Exactly solvable pieces for the spin-1 Heisenberg model on a modulated body-centred cubic lattice, J = (−1, 1/4)

Spins 1 sit on an infinite body-centred cubic lattice with a periodic pattern of couplings. Its 3D cell has three sites (A1, A2, B), and A2(−1,0,0) is A2 shifted by (−1,0,0) cells. Each cell's twelve bonds form two symmetry classes:
class 1, J₁ = −1: A1–A2, A1–A2(−1,0,0), A1–A2(0,−1,0), A1–A2(−1,−1,0) (making sheets)
class 2, J₂ = 1/4: A1–B, A1–B(−1,0,0), A1–B(0,1,0), A1–B(−1,1,0), A2–B(0,0,1), A2–B(−1,0,1), A2–B(0,1,1), A2–B(−1,1,1) (making sheets)
H = Σ J Sᵢ·Sⱼ counts each bond once, with ħ = 1. Bound the ground-state energy per site, e.

Decimal bounds are rounded outwards (lower ones down, upper ones up). Gaps and percentages come from the printed numbers.

Let cₖ be the mean of ⟨S·S⟩ over class k. The classes have 4/3 and 8/3 bonds per site, so e = −(4/3)c₁ + (2/3)c₂. An operator inequality on a small piece, averaged over its symmetry copies, constrains c₁ and c₂ in any state. Minimizing e under such constraints gives a lower bound. A piece's sites are numbered as listed, and a sum of spins shares its letter with its quantum number.

Single bonds allow −2 ≤ c₁, c₂ ≤ 1, so e ≥ −8/3, with the optimum c = (1, −2).

Stars.
(a) On the eight-arm star {B, A1, A1(1,0,0), A1(0,−1,0), A2(0,0,−1), A1(1,−1,0), A2(1,0,−1), A2(0,−1,−1), A2(1,−1,−1)}, K = S₂+…+S₉ and T = S₁+K give S₁·K = (1/2)T(T+1) − (1/2)K(K+1) − 1, with minimum −9 at (K, T) = (8, 7) (next −8 at (7, 6), then −7 at (6, 5)). Its eight bonds of class 2 give 8c₂ ≥ −9, which the last optimum's −16 violates.
By c₁ ≤ 1 and (a), e = (4/3)(−c₁) + (1/12)(8c₂) ≥ −4/3 − 3/4 = −25/12, now at c = (1, −9/8).

Complete multipartite pieces.
(b) On the complete bipartite graph of 2 + 4 sites {A1, A2(0,0,−1), B, B(−1,0,0), B(0,1,0), B(−1,1,0)}, K = S₁+S₂, L = S₃+S₄+S₅+S₆ and T = K+L give K·L = (1/2)T(T+1) − (1/2)L(L+1) − (1/2)K(K+1), with minimum −10 at (K, L, T) = (2, 4, 2) (next −8 at (2, 3, 1)). Its eight bonds of class 2 give 8c₂ ≥ −10, which the last optimum's −9 satisfies.
They gain nothing, as c = (1, −9/8) still satisfies all 5 inequalities kept for these pieces. The others aren't listed here.

Trial states give upper bounds.
Put B down and A1 and A2 up in every cell. Then 0 of 4 and 8 of 8 bonds are antiparallel, so c = (1, −1) and e ≤ −2.
On each antiparallel bond, with i up and j down, now apply exp(−2iθ SˣᵢSʸⱼ), and write s = sin θ, u = cos θ. These gates commute, and a partner of spin S shortens a site's mean spin by u^(2S). Summing 2S over a site's partners gives m = 8 (A1, A2) and 16 (B). With g = uᵐ⁻¹, a gated bond's ⟨S·S⟩ is multiplied by gᵢgⱼ + s(gᵢ + gⱼ), and any other's by u^(2S) for each partner that its ends don't share:
  c₁ = u¹⁶
  c₂ = −u²² − su⁷ − su¹⁵
At s = 0.04, c ≈ (0.9873, −1.0618) and e ≤ −2.0242.

Each row keeps the pieces above it, except in the last column. Gaps run from the exact fractions above to the −2.0242 of the gated state, relative to its magnitude.
pieces added | inequalities kept for these pieces (the strongest for each left side) | e ≥ | gap | e ≥ from these and single bonds
single bonds | 4 | −2.6667 | 32% | −2.6667
stars | 7 | −2.0834 | 2.9% | −2.0834
complete multipartite pieces | 5 | −2.0834 | 2.9% | −2.1667
The last column also rests on:
  for complete multipartite pieces, e = (4/3)(−c₁) + (1/12)(8c₂) ≥ −4/3 − 5/6 = −13/6
Of the inequalities kept in all rows together, ten aren't printed above, as no bound in the table needs them.

So −2.0834 ≤ e ≤ −2.0242. The gated state leaves slack 0.0127 in c₁ ≤ 1 and 0.5056 in (a). Multiplied by 4/3 and 1/12, that is 29% and 71% of the gap of 0.0592. With e ≤ −2.0242, the inequalities above force c₁ ≥ 0.955; −1.125 ≤ c₂ ≤ −1.036. Separable pairs have c₂ ≥ −1, so there are entangled bonds in class 2.